A spin glass with unequal bonds on the NbO net, repeating every 24 sites

The infinite NbO net consists of the integer points (x, y, z) with one or two odd coordinates, with metric R² = x² + y² + z². Spins σ = ±1 have H = −Σ J σσ′, with bonds on the pairs at R² = 1. The couplings have periods (2,2,2), (2,−2,2) and (−2,2,2). A cell's sites are a (1,0,0), b (0,1,0), c (2,−1,1), d (0,0,1), e (1,0,1), f (0,1,1), g (2,1,1), h (−1,2,1), i (1,2,1), j (1,−1,2), k (1,0,2), l (3,0,2), m (−1,1,2), n (0,1,2), o (1,1,2), p (2,1,2), q (1,2,2), r (0,3,2), s (0,0,3), t (2,0,3), u (2,1,3), v (0,2,3), w (1,2,3), x (1,1,4). Two letters name a bond, which may cross into the next cell. Unless listed, J = 1.

Sample 1: J = −1 on bc, bx, cn, ek, ft, gs, gv, il, it, jk, jq, ko, lw, mn, mp, no, pu; J = 2 on gr, hs; J = −3 on bf, ev, op, oq, rx; J = 3 on ae, ax, de, lm.
Sample 2: J = −1 on gs, mn, oq; J = −2 on ek; J = 2 on ae, ax, bf, bj, cv, df, is, ru; J = −3 on de, it, ko, no, op; J = 3 on cn, du, dw, fn, ft, jr, tu, vw.
Sample 3: J = −1 on bf, gr, hk, hs, il, jq, lw, lx, qw; J = −2 on fn; J = 2 on ah, bc, bx, de, pu, ru, vw; J = −3 on mn, oq; J = 3 on bj, cn, iq, is, it, lm, mp.
Sample 4: J = −1 on df, ht, jk, lx, mp, rx, tu; J = −2 on bx, it; J = 2 on ah, cn, cv, du, il, is, jq, jr; J = −3 on iq; J = 3 on bf, dw, ek, ev, lm, ru.

Bound each sample's ground-state energy per cell, E₀, over all configurations of the infinite lattice.

Per cell, E = −S + 2W, where S is the sum of the strengths |J|, and W is that sum over the broken (positive) terms. A loop with a negative product of J is frustrated: it must break a bond. If such loops are weighted so that those through each term add to at most its strength, their total weight is at most W. Those tried here repeat no letter, and loops must close in the infinite lattice.

Sample 1 has S = 68. Its shortest candidates have 6 terms (aevcnm, aevgrx, ahturx, bcvwlx, bfthkj, bftilx, cnmlis, cnokhs, cnoqwv, dekonf, dupoqw, ekopgv, gpmlwv, gpoqis, grxlis, hkoput), and the best weights give W ≥ 7. Breaking bx, cn, df, du, gs, gv, ht in every cell would pay for these, but gives amnoqjrx no break. Allowing up to 8, 10 terms (76, 272 candidates) gives 31/4, 8.
The certificate puts weight 1 on ahturx, aevgrx, aevcnm, dupoqw, bcsgpoqj, hkjrxlis, aekoqitfbx, devwlmponf. So E₀ ≥ −68 + 2·8 = −52.
Setting σ = +1 only on b, g, h, k, m, p, q, s, t, x, and reversing all spins with each step of (−2,2,2), breaks bj, cv, gv, il, iq, no, qw, tu, so W = 8 and E₀ = −52. The shortest loops proved 88% of W. A ground state can break terms with spare strength only at zero density, and here these are bf, de, gr, hs, lm.

Sample 2 has S = 83. Its shortest candidates have 6 terms (aedfbx, aedupm, aevcnm, ahsgpm, ahtfnm, bcvekj, bftilx, cnmlis, dfnmlw, ekopgv, fnoqit, gpoqis, grjkhs, grxlis, ilmput, iqjrut), and the best weights give W ≥ 6. Breaking am, bx, ev, gr, iq, lm in every cell would pay for these, but gives aedfbcsh no break. Allowing up to 8 terms (72 candidates) gives 7.
The certificate puts weight 1 on aedupm, bftilx, dfnmlw, ekopgv, grjkhs, iqjrut, bcsiturj. So E₀ ≥ −83 + 2·7 = −69.
Setting σ = −1 only on a, c, e, g, i, l, o, and reversing all spins with each step of (−2,2,2), breaks bc, bx, gp, gs, iq, mn, mp, so W = 7 and E₀ = −69. The shortest loops proved 86% of W. Strength is spare on ae, ah, ax, bf, bj, cn, cv, de, df, du, dw, ek, fn, ft, ht, is, ko, no, op, oq, qw, rx, tu, vw.

Sample 3 has S = 74. Its shortest candidates have 6 terms (aedfbx, aevcnm, aevgrx, ahscbx, ahsgpm, bcsiqj, bfdwqj, bftilx, dekonf, dfnmlw, gpmlwv, gpoqis, grjkhs, grjqwv, grxlis, hkoput, ilmput, iqjrut), and the best weights give W ≥ 13/2. Breaking il in every cell and ae, cs, df, ev, gp, hs, jq, jr, ko, lw, op in 1/2 of the cells would pay for these, but gives ampudfbx only 1/2 of a break. Allowing up to 8 terms (78 candidates) gives 8.
The certificate puts weight 1/2 on ahscbx, aevcnm, bfdwqj, bftilx, dfnmlw, grjqwv, gpoqis, gpmlwv, ilmput, ahkoncbx, aekjbcnm, bjkopmlx, bcnmpurj, cnmputis, cnmpudev, dekhsgru. So E₀ ≥ −74 + 2·8 = −58.
Setting σ = −1 only on a, b, l, n, o, p, t, u, v, w, x, and reversing all spins with each step of (2,−2,2) or (−2,2,2), breaks ae, cs, du, dw, gp, il, jr, ko, so W = 8 and E₀ = −58. The shortest loops proved 81% of W. Strength is spare on ah, bj, de, fn, ft, ht, iq, is, it, lm, no, oq, ru, rx, vw.

Sample 4 has S = 72. Its shortest candidates have 6 terms (aedupm, aevgrx, ahscbx, ahsgpm, ahtfnm, ahturx, bcsiqj, bcvekj, bfdwqj, bftilx, dekjru, dekonf, dfnmlw, gpmlwv, gpoqis, grjkhs, ilmput, iqjrut), and the best weights give W ≥ 7. Breaking ax, bj, de, ft, gs, lw, tu in every cell would pay for these, but gives ahtiqonm no break. Allowing up to 8 terms (82 candidates) gives 8.
The certificate puts weight 1 on iqjrut; 1/2 on ahscbx, ahtfnm, aedupm, bfdwqj, bftilx, bcsiqj, dfnmlw, dekjru, grjkhs, gpmlwv, ahkopurx, aevwqith, ekoqisgv, gpoqilxr. So E₀ ≥ −72 + 2·8 = −56.
Setting σ = −1 only on t, x breaks ax, df, ft, iq, jk, mp, so W = 8 and E₀ = −56. The shortest loops proved 88% of W. Strength is spare on bf, bx, cn, cv, du, dw, ek, ev, il, is, lm, no, ru.

All this took 1 s, with the cell's loops already listed.